Density-matrix conditions for a C₉H₉ anion with one triangle in the Hubbard model

The neutral parent is C₉H₉, with the SMILES [CH2]C(C(=C)C=C)=C1C=C1. Its nine carbons, numbered in that order, have one π orbital each, and the nine bonds are 1–2–3–4, 5–6, 7–8–9, 2–7, 3–5 and 7–9. The Hamiltonian is H = −t Σ hᵢⱼ + U Σ nᵢ↑nᵢ↓, where hᵢⱼ = Σσ (c†ᵢσ cⱼσ + h.c.) hops along a bond. Here t = 1 and U = 1.5, so energies are in units of t.

We bound E₀, the lowest energy of this finite lattice model with 10 π electrons and any spin, by minimizing ⟨H⟩ under conditions that every two-electron density matrix obeys. The dual solutions are verified in interval arithmetic.

Bounds are rounded outwards (lower ones down, upper ones up). Gaps, gains and their percentages come from the printed numbers.

The Hückel levels are −2.337, −1.781, −1, −0.528, 0.440, 0.706, 1, 1.384 and 2.116, so 10 free electrons close a shell below a gap of 0.266. The best determinant found, which breaks spin symmetry with |n↑ − n↓| up to 0.46, gives E₀ ≤ −6.1247 and a Lanczos vector of spin 0 over 15,876 determinants gives E₀ ≤ −6.4244, a correlation energy of 0.2997.

Averaged over spin rotations and the symmetry (8↔9), the one- and two-electron density matrices have 1218 distinct entries, which fix ⟨H⟩ and are tied by ⟨Σnᵢ⟩ = 10 and ⟨c†c(Σnᵢ − 10)⟩ = 0. Condition D asks for ⟨A†A⟩ ≥ 0 for every combination A of products cc, which gives blocks of 45 singlet and 36 triplet pairs. Alone, it lets all 45 electron pairs take the ground state of two electrons with the one-body terms divided by 9. That energy is at least −0.4673 for a singlet and −0.4576 for a triplet, so E₀ ≥ 45×(−0.4673) = −21.0285. This puts 7.95 electrons in one orbital.

Q does the same for c†c†, and G for c†c less a constant, with 81 charge and 81 spin operators. T1 and T2 ask for ⟨A†A + AA†⟩ ≥ 0 with A made of ccc or of c†cc, in which three-electron terms cancel. Here their terms lie on at most two atoms or on one of the 10 connected triples. Symmetry splits the blocks further.

conditions | largest block | seconds | E₀ ≥ | gap/correlation energy
DQ | 37 | 1.3 | −7.162 | 246%
DG | 65 | 3.3 | −6.709 | 95%
DQG | 65 | 3.8 | −6.5367 | 37%
DQG + T1 | 74 | 4.3 | −6.5173 | 31%
DQG + T2 terms within a bond | 65 | 4.0 | −6.5367 | 37%
DQG + T2 terms on any two atoms | 179 | 6.6 | −6.5268 | 34%
DQG + T1 + T2 | 230 | 12 | −6.4790 | 18%

The optima found violate the missing conditions by these lowest eigenvalues, for A with a unit vector of coefficients over distinct products of spin orbitals.

optimum | Q (singlet, triplet) | G (charge, spin) | T1 (spin ½, 3/2) | T2 (spin ½, 3/2)
D | −3.9, −3.9 | −15, −32 | −3.3, −2.7 | −21, −20
DQ | imposed | −0.16, −0.17 | −0.039, −0.023 | −0.22, −0.17
DG | −0.096, −0.023 | imposed | −0.061, ≥ 0 | −0.073, −0.011
DQG | imposed | imposed | −0.0066, −0.0012 | −0.0092, −0.011
DQG + T1 | imposed | imposed | imposed | −0.0075, −0.0097

A most violated T2 operator at the DQG optimum has 0%, 44% and 56% of its weight on one, two and three atoms. Of the 0.0577 that T1 and T2 gain together, T1 alone brings 34% and T2 within bonds 0%. Taking one block out of DQG lowers its unrounded bound by 0.145 for G's spin block, 0.095 for Q's singlets, 0.080 for D's singlets, 0.019 for Q's triplets and 0.019 for G's charge block, and by under 0.001 for D's triplets. Some of the uncertified optimal moments compare with the symmetry-averaged trial state's as follows.

moment | DQ | DQG | all five | trial state
⟨n₁⟩ | 1.334 | 1.340 | 1.372 | 1.456
⟨n₂⟩ | 1.148 | 1.149 | 1.150 | 1.153
⟨n₃⟩ | 1.115 | 1.133 | 1.134 | 1.130
⟨n₄⟩ | 1.202 | 1.248 | 1.249 | 1.252
⟨n₅⟩ | 1.086 | 1.102 | 1.099 | 1.087
⟨n₁↑n₁↓⟩ | 0.344 | 0.375 | 0.409 | 0.493
⟨n₂↑n₂↓⟩ | 0.213 | 0.278 | 0.290 | 0.298
⟨n₃↑n₃↓⟩ | 0.186 | 0.270 | 0.279 | 0.283
⟨n₄↑n₄↓⟩ | 0.230 | 0.297 | 0.305 | 0.316
⟨n₅↑n₅↓⟩ | 0.165 | 0.241 | 0.248 | 0.244
⟨h₁₂⟩ | 1.203 | 1.192 | 1.184 | 1.180
⟨h₂₃⟩ | 0.754 | 0.808 | 0.824 | 0.812
⟨h₂₇⟩ | 1.072 | 1.075 | 1.101 | 1.120
⟨h₃₄⟩ | 1.337 | 1.273 | 1.281 | 1.300
⟨h₃₅⟩ | 0.885 | 0.963 | 0.954 | 0.936
⟨S₁·S₂⟩ | −0.358 | −0.195 | −0.181 | −0.167
⟨S₂·S₃⟩ | −0.136 | −0.081 | −0.080 | −0.073
⟨S₂·S₇⟩ | −0.297 | −0.155 | −0.159 | −0.155
⟨S₃·S₄⟩ | −0.461 | −0.223 | −0.217 | −0.215
natural occupation 4 | 1.948 | 1.939 | 1.946 | 1.952
natural occupation 5 | 1.529 | 1.502 | 1.601 | 1.818
natural occupation 6 | 0.306 | 0.373 | 0.316 | 0.183
natural occupation 7 | 0.259 | 0.214 | 0.150 | 0.047

As U varies, the first three rungs give these lower bounds.

U | best determinant | trial spin | E₀ ≤ | DQ | DG | DQG | last gap/correlation energy
−4 | −23.677 | 0 | −24.912 | −116.979 | −25.437 | −25.180 | 22%
1 | −7.496 | 0 | −7.653 | −8.049 | −7.766 | −7.693 | 25%
2 | −4.821 | 0 | −5.292 | −6.396 | −5.784 | −5.540 | 53%
4 | −0.869 | 1 | −1.730 | −3.792 | −2.861 | −2.324 | 69%
8 | 4.501 | 1 | 3.704 | 0.717 | 1.203 | 2.665 | 130%
16 | 13.243 | 1 | 12.641 | 9.067 | 7.056 | 11.275 | 227%